Three-photon Rabi model with a Kerr term: bounds on ⟨a†a⟩

A doublet (σz = ±1, σ₊ = σ₋† = |↑⟩⟨↓|) couples to an untruncated oscillator a. In units of a's quantum,
H = a†a + 0.25σz + 0.2a†²a² + 0.1(a³ + a†³)(σ₊ + σ₋).
Enclose ⟨a†a⟩ in the lowest of the states that H connects to |0,↓⟩ (no quanta).

Bounds are rounded outwards (lower ones down, upper ones up), and pivots are rounded down. Widths come from the printed numbers.

a³σ₊ annihilates |0,↓⟩, and a†³σ₊ and a†³σ₋ alternately generate |0,↓⟩, |3,↑⟩, |6,↓⟩, |9,↑⟩, |12,↓⟩, …. In this chain d(n) = ⟨n|H|n⟩ and β(n) = ⟨n−1|H|n⟩², counting sites from 0.
|6j,↓⟩: d(2j) = 6j − 0.25 + 0.2(6j)(6j−1) = 7.2j² + 4.8j − 0.25, β(2j) = 0.01(6j)(6j−1)(6j−2).
|6j+3,↑⟩: d(2j+1) = (6j+3) + 0.25 + 0.2(6j+3)(6j+2) = 7.2j² + 12j + 4.45, β(2j+1) = 0.01(6j+3)(6j+2)(6j+1).
Thus d = −0.25, 4.45, 11.75, 23.65, 38.15, 57.25, 78.95, 105.25, … and β = 0, 0.06, 1.2, 5.04, 13.2, 27.3, 48.96, 79.8, ….

The lowest state is a trial state for H + εa†a, whose lowest level therefore obeys E(ε) ≤ E(0) + ε⟨a†a⟩. So E(0) is needed from above, and E(±ε) from below. The state ψ = (200, −11, 1) has Σψ² = 40122 and Σdψ² = −10000 + 538.45 + 11.75 = −9449.8, and the links subtract 2(2200√0.06 + 11√1.2) ≥ 1101.8, so ⟨H⟩ ≤ (−9449.8 − 1101.8)/40122 ≤ −0.2629. Its own value of a†a, (363 + 6)/40122 ≈ 0.00920, is no bound.

For ε = 0.05, d(2j) = 7.2j² + 5.1j − 0.25 and d(2j+1) = 7.2j² + 12.3j + 4.6. For any weight q > 0, a link can lower the energy by at most qψ(n)² + (β/q)ψ(n−1)², by a completed square. So H ≥ diag R, with R(n) = d(n) − q(n) − β(n+1)/q(n+1) and q(0) = 0. The weights q(2j) = 0.2(6j)(6j−1) and q(2j+1) = 0.2(6j+3)(6j+2) give
R(2j) = 7.2j² + 5.1j − 0.25 − 0.2(6j)(6j−1) − 0.05(6j+1) = 6j − 0.3,
R(2j+1) = 7.2j² + 12.3j + 4.6 − 0.2(6j+3)(6j+2) − 0.05(6j+4) = 6j + 3.2.
Beyond site 3, R(n) ≥ R(4) = 11.7 ≥ x = −0.2627, so there the pivots of H − x, eliminated inwards by p(n) = d(n) − x − β(n+1)/p(n+1), are at least q(n). From q(4) = 26.4, rounding down:
p(3): 24.3627 − 13.2/26.4 → 23.8627
p(2): 12.3127 − 5.04/23.8627 → 12.1014
p(1): 4.8627 − 1.2/12.1014 → 4.7635
p(0): 0.0127 − 0.06/4.7635 → 0.0001
All are positive, so E(0.05) ≥ −0.2627.

For ε = −0.05, d(2j) = 7.2j² + 4.5j − 0.25 and d(2j+1) = 7.2j² + 11.7j + 4.3. The same q gives R(2j) = 5.4j − 0.3 and R(2j+1) = 5.4j + 2.9. Beyond site 3, R(n) ≥ R(4) = 10.5 ≥ x = −0.2636, and from q(4) = 26.4:
p(3): 23.4636 − 13.2/26.4 → 22.9636
p(2): 11.7136 − 5.04/22.9636 → 11.4941
p(1): 4.5636 − 1.2/11.4941 → 4.4591
p(0): 0.0136 − 0.06/4.4591 → 0.0001
So E(−0.05) ≥ −0.2636.

Hence ⟨a†a⟩ ≥ (−0.2627 + 0.2629)/0.05 = 0.004 and ⟨a†a⟩ ≤ (−0.2629 + 0.2636)/0.05 = 0.014. With more digits in the energies, and ⟨a†a⟩ ≈ 0.00859 as the scale:
last site kept | ε | lower | upper | width/⟨a†a⟩
1 | ±0.1 | 0.002 | 0.016 | 1.6
1 | ±0.01 | −0.05 | 0.07 | 14
1 | ±0.001 | −0.56 | 0.58 | 133
3 | ±0.1 | 0.0080 | 0.0093 | 0.15
3 | ±0.01 | 0.00852 | 0.00866 | 0.016
3 | ±0.001 | 0.00847 | 0.00871 | 0.028
5 | ±0.1 | 0.0080 | 0.0093 | 0.15
5 | ±0.01 | 0.00853 | 0.00865 | 0.014
5 | ±0.001 | 0.008582 | 0.008595 | 0.0015

The curvature −E″(0) ≈ 0.011 adds about 0.011|ε| to the width at small ε, while errors in the energies are divided by |ε|. From the row with last site 5 and ε = ±0.001, 0.008582 ≤ ⟨a†a⟩ ≤ 0.008595.